The saturation field of a Heisenberg magnet on a graph of six sites and six bonds

Site i has spin sᵢ and spin vector Sᵢ (ħ = 1). When −BΣᵢ Sᵢᶻ is added, the fully polarized state is a ground state exactly when B ≥ B*. Enclose B* for
  (a) H = S₁·S₂ + S₂·S₃ + 3S₂·S₄ + 3S₂·S₅ + S₄·S₆ + S₅·S₆, with all spins 1/2
  (b) H = S₁·S₂ + S₂·S₃ + S₂·S₄ + S₂·S₅ + S₄·S₆ + S₅·S₆, with all spins 1/2
  (c) H = 2S₁·S₂ + 2S₂·S₃ + 3S₂·S₄ + 3S₂·S₅ + S₄·S₆ + S₅·S₆, with all spins 1/2
  (d) H = 2S₁·S₂ + 2S₂·S₃ + S₂·S₄ + S₂·S₅ + S₄·S₆ + S₅·S₆, with all spins 1/2

Bounds are rounded outwards (lower ones down, upper ones up). Percentages come from the rounded numbers as printed.

(a) Put nᵢ = sᵢ − Sᵢᶻ ≥ 0 and let J be the couplings. Counted from the polarized state, the energy is Σ Jnᵢnⱼ + Σ (B − Σⱼ Jsⱼ)nᵢ plus the transverse exchange. With |A|² = A†A, that exchange is the cross part of W/2, where
  W = (1/10)|10S₁⁺ + S₂⁺|² + (1/10)|S₂⁺ + 10S₃⁺|² + (1/7)|3S₂⁺ + 7S₄⁺ + S₆⁺|² + (1/7)|3S₂⁺ + 7S₅⁺ + S₆⁺|² + (1/70)|4S₂⁺ − 15S₆⁺|² + (11/2)|S₆⁺|².
The rest of W is Σ κᵢSᵢ⁻Sᵢ⁺, and Sᵢ⁻Sᵢ⁺ = nᵢ(2sᵢ + 1 − nᵢ) ≤ 2sᵢnᵢ. Both W and Σ Jnᵢnⱼ are nonnegative and can be dropped. So no number of flips lowers the energy once B ≥ Σⱼ Jsⱼ + κᵢsᵢ at every site:
site | Σⱼ Jsⱼ | κᵢ | field
1 | 1/2 | 10 | 11/2
2 | 4 | 1/10 + 1/10 + 9/7 + 9/7 + 8/35 = 3 | 11/2
3 | 1/2 | 10 | 11/2
4 | 2 | 7 | 11/2
5 | 2 | 7 | 11/2
6 | 1 | 1/7 + 1/7 + 45/14 + 11/2 = 9 | 11/2
So B* ≤ 11/2.

One magnon, made by Σ uᵢSᵢ⁻, lowers the energy if B < Σ Jsᵢsⱼ(uᵢ − uⱼ)²/Σ sᵢuᵢ². With u = (−1, 7, −1, −3, −3, 1),
  B* ≥ [(1/2)·8² + (3/2)·10² + (1/2)·4²]/[(3/2)·1² + (1/2)·7² + 3²] = 38/7 ≥ 5.4285.

Hence 5.4285 ≤ B* ≤ 5.5, a gap of 1.3% of the lower bound. Numerically (uncertified) B* ≈ 5.4495, so the upper bound has 71% of the slack.

(b) Now
  W = (1/18)|9S₁⁺ + 2S₂⁺|² + (1/18)|2S₂⁺ + 9S₃⁺|² + (1/14)|2S₂⁺ + 7S₄⁺ + 2S₆⁺|² + (1/14)|2S₂⁺ + 7S₅⁺ + 2S₆⁺|² + (1/574)|−8S₂⁺ + 41S₆⁺|² + (275/738)|S₂⁺|².
It is enough that B reach these fields:
site | Σⱼ Jsⱼ | κᵢ | field
1 | 1/2 | 9/2 | 11/4
2 | 2 | 2/9 + 2/9 + 2/7 + 2/7 + 32/287 + 275/738 = 3/2 | 11/4
3 | 1/2 | 9/2 | 11/4
4 | 1 | 7/2 | 11/4
5 | 1 | 7/2 | 11/4
6 | 1 | 2/7 + 2/7 + 41/14 = 7/2 | 11/4
So B* ≤ 11/4.

With u = (−1, 5, −1, −2, −2, 1),
  B* ≥ [(1/2)·6² + (1/2)·7² + (1/2)·3²]/[(3/2)·1² + (1/2)·5² + 2²] = 47/18 ≥ 2.6111.

Hence 2.6111 ≤ B* ≤ 2.75, a gap of 5.3% of the lower bound. Numerically B* ≈ 2.6180, so the upper bound has 95% of the slack.

(c) Now
  W = (1/11)|11S₁⁺ + 2S₂⁺|² + (1/11)|2S₂⁺ + 11S₃⁺|² + (1/9)|3S₂⁺ + 9S₄⁺ + S₆⁺|² + (1/9)|3S₂⁺ + 9S₅⁺ + S₆⁺|² + (1/297)|9S₂⁺ − 22S₆⁺|² + (247/27)|S₆⁺|².
It is enough that B reach these fields:
site | Σⱼ Jsⱼ | κᵢ | field
1 | 1 | 11 | 13/2
2 | 5 | 4/11 + 4/11 + 1 + 1 + 3/11 = 3 | 13/2
3 | 1 | 11 | 13/2
4 | 2 | 9 | 13/2
5 | 2 | 9 | 13/2
6 | 1 | 1/9 + 1/9 + 44/27 + 247/27 = 11 | 13/2
So B* ≤ 13/2.

With u = (−1, 6, −1, −2, −2, 0),
  B* ≥ [7² + (3/2)·8² + (1/2)·2²]/[1² + (1/2)·6² + 2²] = 147/23 ≥ 6.3913.

Hence 6.3913 ≤ B* ≤ 6.5, a gap of 1.7% of the lower bound. Numerically B* ≈ 6.4115, so the upper bound has 81% of the slack.

(d) Now
  W = (2/3)|3S₁⁺ + S₂⁺|² + (2/3)|S₂⁺ + 3S₃⁺|² + (1/6)|2S₂⁺ + 3S₄⁺ + 3S₅⁺|² + (1/6)|S₄⁺ + S₅⁺ + 6S₆⁺|² + (1/39)|13S₄⁺ − 5S₅⁺|² + (48/13)|S₅⁺|².
It is enough that B reach these fields:
site | Σⱼ Jsⱼ | κᵢ | field
1 | 1 | 6 | 4
2 | 3 | 2/3 + 2/3 + 2/3 = 2 | 4
3 | 1 | 6 | 4
4 | 1 | 3/2 + 1/6 + 13/3 = 6 | 4
5 | 1 | 3/2 + 1/6 + 25/39 + 48/13 = 6 | 4
6 | 1 | 6 | 4
So B* ≤ 4.

With u = (−2, 6, −2, −1, −1, 0),
  B* ≥ [8² + (1/2)·7² + (1/2)·1²]/[2² + (1/2)·6² + 1²] = 89/23 ≥ 3.8695.

Hence 3.8695 ≤ B* ≤ 4, a gap of 3.4% of the lower bound. Numerically B* ≈ 3.8794, so the upper bound has 92% of the slack.